From density inequalities to an energy bound: Th⁶⁸⁺

Th⁶⁸⁺ (titanium-like thorium) has 22 electrons and a fixed nucleus, with H = Σᵢ(−½∇ᵢ² − 90/rᵢ) + W (continuum, nonrelativistic, atomic units), where W sums 1/rᵢⱼ over 231 pairs. A state with density ρ has kinetic energy T ≥ K∫ρ^(5/3) with K = 2.235 (Lieb–Thirring, with Frank, Hundertmark, Jex and Nam's constant), and ⟨W⟩ ≥ D(ρ) − C∫ρ^(4/3) with C = 1.68 (Lieb–Oxford), where D is the Hartree energy. Use them to bound Th⁶⁸⁺'s lowest energy E.

Bounds are rounded outwards (lower ones down, upper ones up). Gaps and percentages come from the printed numbers.

The Hartree–Fock determinant [Ar] 3d⁴ ⁵D gives E ≤ −19455. It has T = 19455 against K∫ρ^(5/3) = 14143, and a repulsion 229 below its Hartree energy against the allowance C∫ρ^(4/3) = 489 (ρ spherically averaged). So Lieb–Thirring gives away 5312, or 27% of T, and Lieb–Oxford 260.

Without W, Lieb–Thirring gives E ≥ −1.471 × 90² × 22^(1/3) ≥ −33387, where the exact shells give −90²(2/2 + 8/8 + 12/18) ≥ −21600. To keep W, use D(ρ) ≥ ∫Vρ − D(σ), which drops D(ρ − σ) ≥ 0. Here σ is a sum of Gaussians of charges q and radii a, with the potential V = Σq erf(r/a)/r. Then E ≥ 22μ − D(σ) + ∫min[Kρ^(5/3) − Cρ^(4/3) − (90/r − V + μ)ρ], minimized over ρ at each point. With (q, a) = (0.22, 0.0022), (1.3, 0.01), (5.2, 0.031), (15.3, 0.084) and μ = −330, E ≥ −30778. That is still 9178 below the bare shells.

Instead, apply Lieb–Thirring only to a share ε of T, just to tame the concave term, and keep the rest exact. As f(ρ) = εKρ^(5/3) − Cρ^(4/3) ≥ −C²ρ/(4εK), that costs about εT + 22C²/(4εK) = 19455ε + 6.95/ε, which suggests ε ≈ 0.019. The full bound is best at ε = 0.019, which leaves 22 electrons in h = −0.4905∇² − 90/r + V − C²/(0.076K), a shift of about 16.6. Then (q, a) = (1.3, 0.0098), (6, 0.04), (14.6, 0.12) gives D(σ) ≤ 2309.6 (the unrounded sum of self-energies near 68.8, 359, 709 and cross terms near 214, 178, 781) and, per electron, the lower bounds 1s² −3763.5, 2s² −806.7, 2p⁶ −786.7, 3s² −328.1, 3p⁶ −319.7, 3d⁴ −305.4, so E ≥ −17656.6 − 2309.6 ≥ −19967.

A better line under f is a tangent to its convex envelope g, taken at the local value of σ: f(ρ) ≥ g(σ) + g′(σ)(ρ − σ). For ε = 0.025, g = f above ρ = (C/(2εK))³ = 3398, where the determinant has about 6.9 electrons. Now h = −0.4875∇² − 90/r + V + g′(σ), with (q, a) = (0.19, 0.0052), (1.3, 0.012), (5.9, 0.041), (14.5, 0.12). The tables give its terms at a few radii (adding V's parts as rounded), and then its filled levels beside the unscreened ones.

r | σ | V | g′(σ)
0.01 | 89500 | 19 + 99 + 159 + 136 = 413 | 86.1
0.02 | 22000 | 9 + 64 + 150 + 135 = 358 | 10.4
0.05 | 4740 | 4 + 26 + 108 + 129 = 267 | −11.4
0.1 | 793 | 2 + 13 + 59 + 110 = 184 | −12.6
0.2 | 93.7 | 0.9 + 6.5 + 29.5 + 71.2 = 108.1 | −12.6

subshell | electrons | −90²/(1.95n²) | determinant's orbital energy | level ≥
1s | 2 | −4154 | −3738 | −3708.3
2s | 2 | −1038 | −799 | −801.0
2p | 6 | −1038 | −780 | −783.8
3s | 2 | −462 | −317 | −324.5
3p | 6 | −462 | −308 | −316.8
3d | 4 | −462 | −295 | −303.4

With D(σ) ≤ 2314.7 (the unrounded sum of self-energies near 2.77, 56.2, 339, 699 and cross terms near 21.3, 30.6, 25.9, 203, 176, 761) and ∫[σg′(σ) − g(σ)] ≤ 104.9, E ≥ −17484.8 − 2314.7 − 104.9 ≥ −19905. Other shares, with σ refitted, give:

ε | constant shift: E ≥ | tangent: E ≥ | gain
0.006 | −20501 | −20501 | none
0.01 | −20116 | −20111 | 5
0.05 | −20378 | −19997 | 381
0.1 | −21433 | −20277 | 1156

Evaluating each step in the determinant splits the gap (uncertified):

step | constant, ε = 0.019 | tangent, ε = 0.025
Lieb–Oxford | 260 | 260
Lieb–Thirring on εT | 101 | 133
replacing f by a line | 146 | 53
D(ρ − σ) | 1 | 1
the rest (orbital relaxation, mesh and rounding) | 4 | 3

The pointwise, constant and tangent bounds miss the determinant by 58%, 2.6% and 2.3% of its energy. In the last, Lieb–Oxford causes 58% of the gap. The bound −19905 closes 79% of the bare shells' gap. Onsager's smearing, which needs no share of T, gives the best bound, E ≥ −19662. The pointwise, constant and tangent bounds took 0.2, 0.5 and 2 seconds, but the constant one started from the σ of Onsager's bound, which took 1.